Pairing of 9 active neutrons in the orbits above ⁹⁰Zr: quasi-spin bounds

Above a frozen core, the model keeps four levels (d5/2, s1/2, d3/2, g7/2) at ε = 0, 1.2, 2, 2.2 MeV, with room for 3, 1, 2, 4 time-reversed pairs. Of the 9 neutrons, one in g7/2 stays unpaired (seniority 1), and its fixed energy 2.2 is left out. With p_j pairs in level j, and S₊ = Σ S_j₊ creating a pair in any state,
H = 2.4 p₂ + 4 p₃ + 4.4 p₄ − G S₊S₋, G = 0.1 MeV.
Bound the lowest energy E in this sector.

Bounds are rounded outwards (lower ones down, upper ones up), and the terms that go into them to the safe side. Gaps come from the printed numbers, unless stated otherwise.

Blocking leaves Ω = 3, 1, 2, 3 places for 4 pairs. The levels are quasi-spins 3/2, 1/2, 1, 3/2, with S_j₊S_j₋ = p_j(Ω_j − p_j + 1). The Fermi sea p = (3, 1, 0, 0) gives E ≤ 2.4 − 0.1·(3·1 + 1·1) = 2. The total quasi-spin is ≤ 9/2, so its Casimir gives S₊S₋ ≤ 4·6 = 24 and E ≥ 2.4 − 0.1·24 = 0. The state φ that attains 24 fills each level to 4/9, and has energy (4/9)·23.6 − 2.4 ≤ 8.0889.

Schur complement. The state φ draws 4 of 9 places without replacement, so its energy variance is (4·5/8)·[95.84/9 − (23.6/9)²] ≤ 9.4321. Orthogonal to φ the quasi-spin is ≤ 7/2, so S₊S₋ ≤ 3·5 and H ≥ 2.4 − 0.1·15 = 0.9. With φ's energy rounded down, the lower root of (8.08888 − E)(0.9 − E) = 9.4321 gives E ≥ −0.2334.

Cauchy–Schwarz. With weights w = 0.5, 0.271, 0.102, 0.127 of sum 1, S₊S₋ ≤ Σ S_j₊S_j₋/w_j, so H ≥ Σ f_j(p_j) with convex f_j:
f₁ = −(0.1/0.5) p(4 − p), increments −0.6000, −0.2000, 0.2000
f₂ = 2.4 p − (0.1/0.271) p(2 − p), increments 2.0310
f₃ = 4 p − (0.1/0.102) p(3 − p), increments 2.0392, 4.0000
f₄ = 4.4 p − (0.1/0.127) p(4 − p), increments 2.0378, 3.6126, 5.1874
The 4 smallest increments end at 2.0310 (next: 2.0378) and give p = (3, 1, 0, 0), so E ≥ −0.6 + 2.03099 + 0 + 0 ≥ 1.4309.

Two-level pieces. Write H as a sum of three pieces, each with one step of the spectrum and a share of G, so that E is at least the sum of their minima. With q pairs above level k, a piece is tridiagonal in q, for two quasi-spins that Perron–Frobenius makes maximal.
k | piece | quasi-spins | q | lowest ≥
1 | 2.4 q − 0.006 S₊S₋ | 3/2, 3 | 1 to 4 | 2.34554
2 | 1.6 q − 0.093 S₊S₋ | 2, 5/2 | 0 to 4 | −0.55353
3 | 0.4 q − 0.001 S₊S₋ | 3, 3/2 | 0 to 3 | −0.01210
Piece 1 has diagonal (2.346, 4.716, 7.11, 9.528) and off-diagonal −0.006·(√30, √48, 6). Shifted by −2.34554, its pivots are 0.000460, 0.0226, 4.69, 7.2 > 0.
Piece 2 has diagonal (−0.372, 0.577, 1.898, 3.591, 5.656) and off-diagonal −0.093·(√20, √48, √54, √32). Shifted by 0.55353, its pivots are 0.182, 0.178, 0.114, 0.0603, 1.6 > 0.
Piece 3 has diagonal (−0.012, 0.385, 0.786, 1.191) and off-diagonal −0.001·(6, √48, √30). Shifted by 0.01210, its pivots are 0.000100, 0.0371, 0.797, 1.2 > 0.
Summing all three, E ≥ 1.7799.

Pair vibrations (RPA). Close the lowest two levels, with four pairs and energy 2.4. Let b = S_j₋/√Ω_j above and S_j₊/√Ω_j below. Then b†b is at most the number of excitations and [b, b†] ≤ 1, so Bogoliubov's sum of squares for true bosons, if stable, still bounds H from below. The modes solve
3/z + 1/(z − 2.4) + 2/(4 − z) + 3/(4.4 − z) = 1/0.1.
At z = 2.57269 the left side is at most 1.16610 + 5.79073 + 1.40124 + 1.64176 < 1/0.1, so this chemical potential is stable, and the roots below that are ≤ 0.32604 and 2.57269. Their shifts from the closed levels give the zero-point energy, so E ≥ 2.4 − (0.32604 − 0) − (2.57269 − 2.4) ≥ 1.9012.

The projected BCS state (S₁₊ + 0.4 S₂₊ + 0.033 S₃₊ + 0.028 S₄₊)⁴|blocked⟩/4! has a squared norm of about 0.167, the t⁴ coefficient of (1 + t)³ (1 + 0.16 t) (1 + 0.001089 t)² (1 + 0.000784 t)³. It has ⟨p⟩ ≈ 2.99, 0.973, 0.0195, 0.0211 and, from unrounded values, Σ 2ε_j⟨p_j⟩ ≤ 2.505071 and ⟨S₊S₋⟩ ≥ 5.869359, so E ≤ 2.505071 − 0.1·5.869359 ≤ 1.91814. Barta's least and greatest local energies Hψ/ψ for a converged ψ > 0 (19 components, 10 ms) give 1.91744 ≤ E ≤ 1.91745, with ⟨p⟩ ≈ 2.99, 0.972, 0.0204, 0.0214. That upper bound is a gain of 0.08255 MeV on the sea, of which this projected state misses 0.84%.

The column G = 0.1 gives the gap from each lower bound above to 1.91745, as a share of that gain. The other two use their own gains, and retuned, unrounded bounds.
method | G = 0.025 | G = 0.1 | G = 0.4 | time
Casimir | 11850% | 2323% | 217% | <1 ms
Schur | 31740% | 2606% | 136% | <1 ms
Cauchy–Schwarz | 2285% | 589% | 107% | 50 ms
two-level pieces | 110% | 167% | 18% | 50 ms
bosons | 2.3% | 20% | 102% | 40 ms